Four electrons on a sphere

Four electrons move on a continuous sphere of radius R = 3 bohr. In units of R and ħ²/mR², and with angular momenta l, H = Σ½lᵢ² + ΣV over six pairs, with V = 3/r along the chord r. E is the lowest level of symmetry ¹Dᵉ.

Bounds are rounded outwards (lower ones down, upper ones up); a tiny safety margin can shift even round values. Gaps come from the printed numbers.

Shells l = 0, 1, 2, 3, … have energies 0, 1, 3, 6, … This symmetry first occurs in the configuration s²p², and has 1, 1, 3, 1, 1, 6, 4, … multiplets at kinetic energies 2, 4, 5, 6, 7, 8, 9, … So r ≤ 2 gives E ≥ 2 + 6 × 1.5 = 11.

In Legendre polynomials 1/r = ΣPₖ and r = 4/3 − (4/5)P₁ − (4/21)P₂ − … By exchange symmetry and angular momentum J, that state and the first of some other symmetries have these numbers of pairs.
pair | J | ⟨1/r⟩ = ⟨P₀⟩ + ⟨P₁⟩ + … | ⟨r⟩ | ¹Dᵉ | ³Pᵉ | ¹Sᵉ | ³D°
s², symmetric | 0 | 1 | 4/3 | 1 | 1 | 1 | 0
sp, antisymmetric | 1 | 1 − 1/3 = 2/3 | 8/5 | 3 | 3 | 3 | 5/2
sp, symmetric | 1 | 1 + 1/3 = 4/3 | 16/15 | 1 | 1 | 1 | 1/2
p², antisymmetric | 1 | 1 + 0 − 1/5 = 4/5 | 48/35 | 0 | 1 | 0 | 3/2
p², symmetric | 0 | 1 + 0 + 2/5 = 7/5 | 44/35 | 0 | 0 | 1 | 0
p², symmetric | 2 | 1 + 0 + 1/25 = 26/25 | 232/175 | 1 | 0 | 0 | 3/2
For ¹Dᵉ, first order is 2 + 3 × (1.00000 + 2.00000 + 1.33333 + 1.04000), so E ≤ 18.121. Bazley's V ≥ Π(ΠV⁻¹Π)⁻¹Π, with Π projecting on this configuration, puts 1/⟨r⟩ for ⟨1/r⟩, giving 2 + 3 × (0.75000 + 1.87500 + 0.93750 + 0.75431) ≈ 14.950, but the untouched levels start at 4, so only that much is proved.

Projecting V + c on all products under a kinetic cut leaves the others above cut − 6c. For example 1/(V + 1.9) ≈ 0.232 − 0.0886P₁ − 0.0410P₂ − 0.0232P₃ − … Against Rayleigh–Ritz there, relative to the Coulomb shift 14.0:
cut | multiplets | c | lower | upper | gap | time
5 | 2 | 0 | 5.000 | 17.800 | 91% | 6 ms
8 | 7 | 0 | 8.000 | 16.566 | 61% | 30 ms
10 | 17 | 0 | 10.000 | 16.270 | 45% | 60 ms
14 | 40 | 0 | 14.000 | 16.085 | 15% | 0.13 s
20 | 90 | 0.6 | 15.931 | 16.043 | 0.80% | 0.55 s
28 | 226 | 1.9 | 15.955 | 16.025 | 0.50% | 4.9 s
At the last cut c = 0 would give 15.946. Altogether 15.955 ≤ E ≤ 16.025. In the trial state's main configurations, the projected (and trial) state has weight 0.768 (0.741) in s²p², 0.099 (0.105) in sp²d, 0.056 (0.060) in p⁴, 0.021 (0.026) in p²d² and 0.021 (0.024) in s²d², and its pairs average P₁ ≈ −0.209 (−0.211), P₂ ≈ −0.061 (−0.067) and P₃ ≈ −0.002 (−0.004).

The same method encloses those other symmetries' lowest levels.
symmetry | first in | first order | lowest level | against E
³Pᵉ | s²p² | 2 + 3 × (1.00000 + 2.00000 + 1.33333 + 0.80000) ≈ 17.400 | [15.624, 15.704] | 0.251 to 0.401 below
¹Sᵉ | s²p² | 2 + 3 × (1.00000 + 2.00000 + 1.33333 + 1.40000) ≈ 19.200 | [16.37, 16.50] | 0.345 to 0.545 above
³D° | sp³ | 3 + 3 × (1.66667 + 0.66667 + 1.20000 + 1.56000) ≈ 18.280 | [16.461, 16.521] | 0.436 to 0.566 above